The double occupancy of H in AsH₂ from energy bounds alone

AsH₂ lies in the yz plane, with z pointing from As along the bisector of its two equal bonds. It has As–H = 1.54 Å and ∠HAsH = 91°. Ĥ is the Coulomb Hamiltonian of 7 electrons (28 more are frozen) in 6 orbitals: 8a₁² 4b₂² 9a₁² 4b₁¹ of Hartree–Fock (ROHF) in cc-pVDZ, and the 2 virtual combinations closest to the STO-3G space. Its rounded integrals define a finite-basis problem, not the continuum one. Energies are in mEh, with totals counted from E(ROHF) = −2235.306 Eh. The spin-averaged Fock levels are 8a₁ −793 (73% on As), 4b₂ −489 (57% on H), 9a₁ −405 (76% on As), 4b₁ −153 (100% on As), 5b₂ 318 (58% on As) and 10a₁ 410 (51% on As). Percentages are uncertified weights of orbitals on sets of like atoms and, below, of vectors in excitations i → a of the ROHF determinant (only the largest are listed).

ψ is the lowest of 49 ²B₁ states (in C₂v), and A is the double occupancy of H, n↑n↓ in its atomic 1s orbital, averaged over the 2 such atoms. Operators are projected on these states. Atomic orbitals are the valence STO-3G functions, projected on the active orbitals and Löwdin-orthogonalized. Enclose ⟨A⟩ in ψ from the concavity of the lowest energy of Ĥ + λA, using a sharp floor under the second level and these trial states, found anew at each λ in fixed orbitals: Ritz vectors in the Hartree–Fock determinant's Krylov spaces. Bounds are rounded outwards. Widths are taken from the printed bounds; other table entries, intermediate steps and diagnostics use unrounded values.

As exceptions, the worked example's bounds on ⟨A⟩, its δ, each λ* and ratios quoted in the text come from the printed numbers. The Ritz bound U is rounded up, and Temple's L down.

The ROHF value is 0.291. A's spectrum lies between A₋ = 0 and A₊ = 1. With ψ as a trial state, the lowest ²B₁ level of Ĥ + λ(A − 0.29) obeys E₀(λ) ≤ E₀(0) + λ(⟨A⟩ − 0.29). So ⟨A⟩ is enclosed by a Ritz bound U ≥ E₀(0) and Temple's L = E − σ²/(β − E) ≤ E₀(±λ), where E and σ are a trial state's mean energy and spread. β is the second level (at λ = 0, 70% 4b₂ → 5b₂) rounded down, and is proved by an untimed Cholesky factorization after lifting the lowest state. λ is in mEh.

Krylov 4 (4 functions) has U = −34.887. At λ = 50, L = −37.8978 − 11.986²/(362 + 37.8978) ≈ −38.258, so ⟨A⟩ ≥ 0.29 + (−38.258 + 34.887)/50 ≈ 0.222. At λ = −50, L = −32.4361 − 10.924²/(378 + 32.4361) ≈ −32.727, so ⟨A⟩ ≤ 0.29 + (−34.887 + 32.727)/50 ≈ 0.247.
λ | E | σ | β | L | ⟨A⟩
−200 | −28.711 | 11.7 | 400 | −29.031 | ≤ 0.261
−100 | −30.571 | 10.8 | 386 | −30.854 | ≤ 0.250
−50 | −32.436 | 10.9 | 378 | −32.727 | ≤ 0.247
−20 | −33.838 | 11.1 | 373 | −34.143 | ≤ 0.253
−10 | −34.352 | 11.2 | 372 | −34.662 | ≤ 0.268
0 | −34.887 | 11.3 | 370 | −35.205 | –
10 | −35.446 | 11.4 | 368 | −35.771 | ≥ 0.201
20 | −36.026 | 11.6 | 367 | −36.359 | ≥ 0.216
50 | −37.898 | 12.0 | 362 | −38.258 | ≥ 0.222
100 | −41.441 | 12.8 | 353 | −41.857 | ≥ 0.220
200 | −50.027 | 14.6 | 335 | −50.582 | ≥ 0.211

Summed over excited states, the uncertified curvature −E₀″(0) is χ = 2×0.184²/609 (56% 4b₂ → 5b₂) + 2×0.121²/804 (63% 8a₁ → 10a₁) + 2×0.114²/872 (59% 8a₁ → 10a₁) + 2×0.0821²/1098 (31% 4b₂ 9a₁ → 5b₂ 10a₁) + … ≈ 0.000226. If the uncertainty δ = U − L(0) = 0.318 and χ stayed constant, ±λ would give a width of 2δ/λ + χλ, which is least, 0.024, at λ* = √(0.636/0.000226) ≈ 53. Of the actual 0.025, rounding aside, about 47% comes from curvature, 28% from the error of U and the rest from the errors of L. Upper bounds E cannot replace L: doing so at λ = ±2 would claim [0.23507, 0.23552], and miss the true 0.23493.

For each trial space, trying round λ in a range set by λ*, the excitation gap and A's spread, and with the width in units of 0.0564, the distance from ROHF's 0.2913 to the uncertified true 0.2349:
trial | dimension | ms each | δ | λ* | best λ tried | lower | upper | width
ROHF | 1 | <0.1 | 100 | 940 | ±500 | A₋ | 0.45 | 8.0
Krylov 2 | 2 | 0.1 | 8.8 | 280 | ±200 | 0.14 | 0.30 | 2.8
Krylov 4 | 4 | 0.2 | 0.32 | 53 | ±50 | 0.222 | 0.247 | 0.44
Krylov 6 | 6 | 0.3 | 0.018 | 13 | ±10 | 0.2319 | 0.2379 | 0.11
Krylov 8 | 8 | 0.4 | 0.00037 | 1.8 | ±2 | 0.23452 | 0.23534 | 0.015

From Krylov 4 to Krylov 8, δ shrinks 860-fold and the width 30-fold. The ROHF value, 0.291311, is first excluded by Krylov 4, and Krylov 8 proves that correlation in this space lowers ⟨A⟩ by 0.05597 to 0.05680.

Varying As–H, with new orbitals but λ kept near its best value above, Krylov 8 gives:
As–H | ROHF value | β − U | δ | λ | lower | upper
1.30 Å | 0.286 | 541 | 0.00013 | ±1 | 0.24467 | 0.24513
1.54 Å | 0.291 | 405 | 0.00037 | ±2 | 0.23452 | 0.23534
1.80 Å | 0.303 | 283 | 0.0018 | ±5 | 0.2226 | 0.2248
2.10 Å | 0.317 | 185 | 0.014 | ±10 | 0.1992 | 0.2052
2.50 Å | 0.328 | 111 | 0.19 | ±10 | 0.134 | 0.177

So ⟨A⟩ falls at each step from 1.30 Å to 2.50 Å.